Lower bounds from smaller clusters, for α p̄ K⁻ μ⁻

Four point charges move in continuous three-dimensional space, with H = Σ pᵢ²/2mᵢ + Σᵢ<ⱼ qᵢqⱼ/rᵢⱼ and ħ = 1. Particles 1 to 4 are α, p̄, K⁻, μ⁻, with charges +2, −1, −1, −1 and masses 35.28, 8.88, 4.672, 1 in muon masses, so that energies are in muonic hartree. Only Coulomb forces act, and nothing decays. E is the bottom of the spectrum, at zero total momentum. Labels such as 12 name groups of particles. Bound E by splitting H.

Bounds are rounded outwards (lower ones down, upper ones up), with each ν in the sums over pairs rounded down. Gaps, and percentages of them, come from the printed numbers.

If H is split into pieces, E is at least the sum of their ground energies. An attraction −g/r with kinetic energy νk²/2, where the momentum k is conjugate to the separation, has the ground energy −g²/(2ν). An isolated pair has ν = 1/mᵢ + 1/mⱼ:
attracting pairs | g | ν | energy alone
12 | 2 | 1/35.28 + 1/8.88 | −14.19
13 | 2 | 1/35.28 + 1/4.672 | −8.251
14 | 2 | 1/35.28 + 1 | −1.945

Drop the repulsions (23, 24, 34) and divide each particle's kinetic energy equally among its attractions. Rounded down, the pairs get ν₁₂ = 0.1220; ν₁₃ = 0.2234; ν₁₄ = 1.009, so E ≥ −½[4/0.1220 + 4/0.2234 + 4/1.009] ≥ −27.329. Better, particle 1 gives all to 12. Then ν₁₂ = 0.1409; ν₁₃ = 0.2140; ν₁₄ = 1, and E ≥ −½[4/0.1409 + 4/0.2140 + 4/1] ≥ −25.541.

At zero total momentum p₁ can be eliminated, and any combination Σcₙpₙ with cⱼ − cᵢ = 1 (and c₁ = 0) is conjugate to the separation of i and j. A semidefinite program picks
k₁₂ = p₂ + 0.127p₃ + 0.172p₄, ν₁₂ = 0.1404
k₁₃ = 0.044p₂ + p₃ + 0.085p₄, ν₁₃ = 0.239
k₁₄ = 0.003p₂ + 0.005p₃ + p₄, ν₁₄ = 1.021
To three decimals, Σνk² is 0.141p₂² + 0.241p₃² + 1.027p₄² + 0.057p₂·p₃ + 0.056p₂·p₄ + 0.057p₃·p₄, and twice the kinetic energy is 0.141p₂² + 0.242p₃² + 1.028p₄² + 0.057p₂·p₃ + 0.057p₂·p₄ + 0.057p₃·p₄. Unrounded, the latter minus the former is positive semidefinite. So E ≥ −½[4/0.1404 + 4/0.239 + 4/1.021] ≥ −24.573.

A triple can also keep part of a repulsion. Each takes a positive part of the kinetic form, which fixes its three ν (rounded here, with their shares of the isolated values; the rest of each is spent in triples that lack that pair). Its energy is at least inf (hφ)/φ for its Hamiltonian h and any φ > 0 (Barta). Here log φ is a polynomial of 255 terms in compactified distances, and Bernstein expansions verify the infimum. With optimized shares:
123: potential −1.76/r₁₂ − 1.76/r₁₃ + 1/r₂₃, with ν₁₂ = 0.1233 (87%), ν₁₃ = 0.2007 (83%), ν₂₃ = 0.2677 (82%). Its pair 12 alone would have −12.56, and the triple is above −14.6629.
124: potential −0.24/r₁₂ − 1.06/r₁₄ + 1/r₂₄, with ν₁₂ = 0.01764 (13%), ν₁₄ = 0.38271 (37%), ν₂₄ = 0.39647 (36%). Its pair 12 alone would have −1.633, and the triple is above −1.6424.
134: potential −0.24/r₁₃ − 0.94/r₁₄ + 1/r₃₄, with ν₁₃ = 0.04172 (17%), ν₁₄ = 0.64000 (62%), ν₃₄ = 0.63695 (52%). Its pair 13 alone would have −0.6903, and the triple is above −0.7109.
So E ≥ −14.6629 − 1.6424 − 0.7109 ≥ −17.017.

From above, 200 correlated Gaussians give E ≤ −16.914, in ball arithmetic. Relative to that energy:
pieces | E ≥ | gap | seconds
pairs, equal shares | −27.329 | 62% | –
pairs, tuned shares | −25.541 | 51% | –
pairs, mixed momenta | −24.573 | 45% | 0.04
triples | −17.017 | 0.61% | 71
Thus −17.017 ≤ E ≤ −16.914, from the row for triples. Triples close 99% of the gap that pairs leave.

The rest is uncertified. The triples' own trial energies add up to −16.940, so up to about 75% of their gap comes from bounding them, and the rest from the splitting. With the repulsions dropped, the best triples would give about −24.5. In the Gaussian state the repulsion is 4.51 (23), 0.0185 (24) and 0.0185 (34), or 59% of the pairs' gap of 7.659. Each triple's mean in that state exceeds its bound. The last column is the loss, relative to |E|, of the best splitting without that triple and its copies.
triple | mean | excess, over all copies | loss without it
123 | −14.6154 | 0.0475 | 33%
124 | −1.6258 | 0.0166 | 3.4%
134 | −0.6731 | 0.0378 | 2.8%

The relaxations' optimal ⟨1/r⟩, beside the Gaussian state's:
pairs | coupling | pairs' optimum | triples' optimum | Gaussians
12 | −2 | 14.2 | 14 | 13.6
13 | −2 | 8.37 | 5.6 | 5.61
14 | −2 | 1.96 | not resolved | 0.0185
23 | +1 | dropped | 4.4 | 4.51
24 | +1 | dropped | not resolved | 0.0185
34 | +1 | dropped | not resolved | 0.0185